Quantum free energy of a well with a radial quartic term at T = 1/2

With ħ and Boltzmann's constant 1, H = (p_x² + p_y²)/2 + V on the whole plane, and V = (9/2)y² + (1/4)(x² + y²)². Bound F = −T ln Z, where Z = tr e^(−H/T).

Bounds are rounded outwards (lower ones down, upper ones up), and the gaps between them come from the printed numbers, unless stated otherwise.

Expanded, V = (1/4)x⁴ + (1/2)x²y² + (1/4)y⁴ + (9/2)y².

Take a Gaussian state centred at 0 with covariances [12/25, 0; 0, 4/25] in position and [5/7, 0; 0, 11/7] in momentum. By Wick, ⟨x⁴⟩ = 432/625, ⟨x²y²⟩ = 48/625, ⟨y⁴⟩ = 48/625 and ⟨y²⟩ = 4/25, so ⟨H⟩ = 8/7 + 108/625 + 24/625 + 12/625 + 18/25 = 9158/4375. The covariances' product has eigenvalues (n + ½)² = 44/175, 12/35, and those Bose occupations give the entropy S = Σ[(n + 1)ln(n + 1) − n ln n] ≈ 0.3102. Any state has ⟨H⟩ − TS ≥ F (Gibbs–Bogoliubov), so F ≤ 1.9382.

Oscillator states |n,m⟩ of frequencies 5/4 and 13/4 have ⟨H⟩ ≈ 0.24n² + 0.12308nm + 0.035503m² + 0.92654n + 3.1067m + 1.9858, whose lowest values are 1.986, 3.152, 4.799, 5.128, 6.418, 6.925. By Peierls's inequality their Boltzmann factors sum to at most Z, so all those with n, m ≤ 17 together give F ≤ 1.9370.

From below, V = (2/5)x² + (49/10)y² − 4/25 + P with P = (1/4)(x² + y² − 4/5)² ≥ 0. Dropping P lowers every level, and leaves a harmonic well with floor −4/25 and ω² = 4/5, 49/5. The floor plus Σ T ln(2 sinh(ω/2T)), about −0.16000 + 0.35576 + 1.56429, gives F ≥ 1.7600.

Golden–Thompson, tr e^(A+B) ≤ tr e^A e^B, puts F above its classical value: Z ≤ (T/2π) ∫e^(−V/T). The first factor is 0.07958, and interval arithmetic puts the integral at most 1.2376, so F ≥ 1.1589.

Jensen's inequality for paths about their centroid (Feynman–Hibbs) smears V with variance 1/(12T) = 1/6 into (1/4)x⁴ + (1/2)x²y² + (1/4)y⁴ + (1/3)x² + (29/6)y² + 29/36. The same formula then bounds Z from below, with an integral of at least 0.18396, so F ≤ 2.1121.

Another split, picked for its gap in a larger basis, is V = 2x² + (13/2)y² − 4 + P with P = (1/4)(x² + y² − 4)². Now keep P, and let Π project on the harmonic well's states of few quanta. The levels of ΠHΠ bound F from above. Replacing P by the smaller PΠ(ΠPΠ)⁻¹ΠP (Bazley–Fox) bounds it from below, and changes only finitely many harmonic levels, so the rest sum exactly. Gaps are relative to the estimated mean energy above V's minimum, Δ ≈ 2.10.
quanta | states | F ≥ | F ≤ | gap/Δ | time
1 | 3 | 1.727 | 2.062 | 16% | <0.01 s
2 | 6 | 1.910 | 1.944 | 1.6% | <0.01 s
4 | 15 | 1.92414 | 1.92461 | 0.022% | <0.01 s
6 | 28 | 1.92418 | 1.92433 | 0.0071% | 0.01 s
8 | 45 | 1.9242000 | 1.9242039 | 0.00019% | 0.02 s
12 | 91 | 1.9242005 | 1.9242007 | 9.5×10⁻⁶% | 0.04 s
With 15 states the first levels lie in [1.9763, 1.9766], [3.115, 3.118], [4.597, 4.602], [5.120, 5.122], [6.23, 6.37], [6.35, 6.53]. With the first split, 45 states would leave an unrounded gap of 0.031% of Δ. That split's harmonic bound beats the first row's lower bound.

These are the bounds on F over a range of temperatures, with each simple method's parameters chosen anew.
T | harmonic: F ≥ | classical: F ≥ | 91 states | Gaussian: F ≤ | Peierls: F ≤ | Hibbs: F ≤
1 | 1.329 | 1.118 | [1.591, 1.592] | 1.628 | 1.617 | 1.626
1/2 | 1.760 | 1.158 | [1.924, 1.925] | 1.939 | 1.937 | 2.113
1/4 | 1.845 | 0.880 | [1.973, 1.974] | 1.984 | 1.984 | 2.765
1/8 | 1.853 | 0.591 | [1.976, 1.977] | 1.986 | 1.985 | 4.626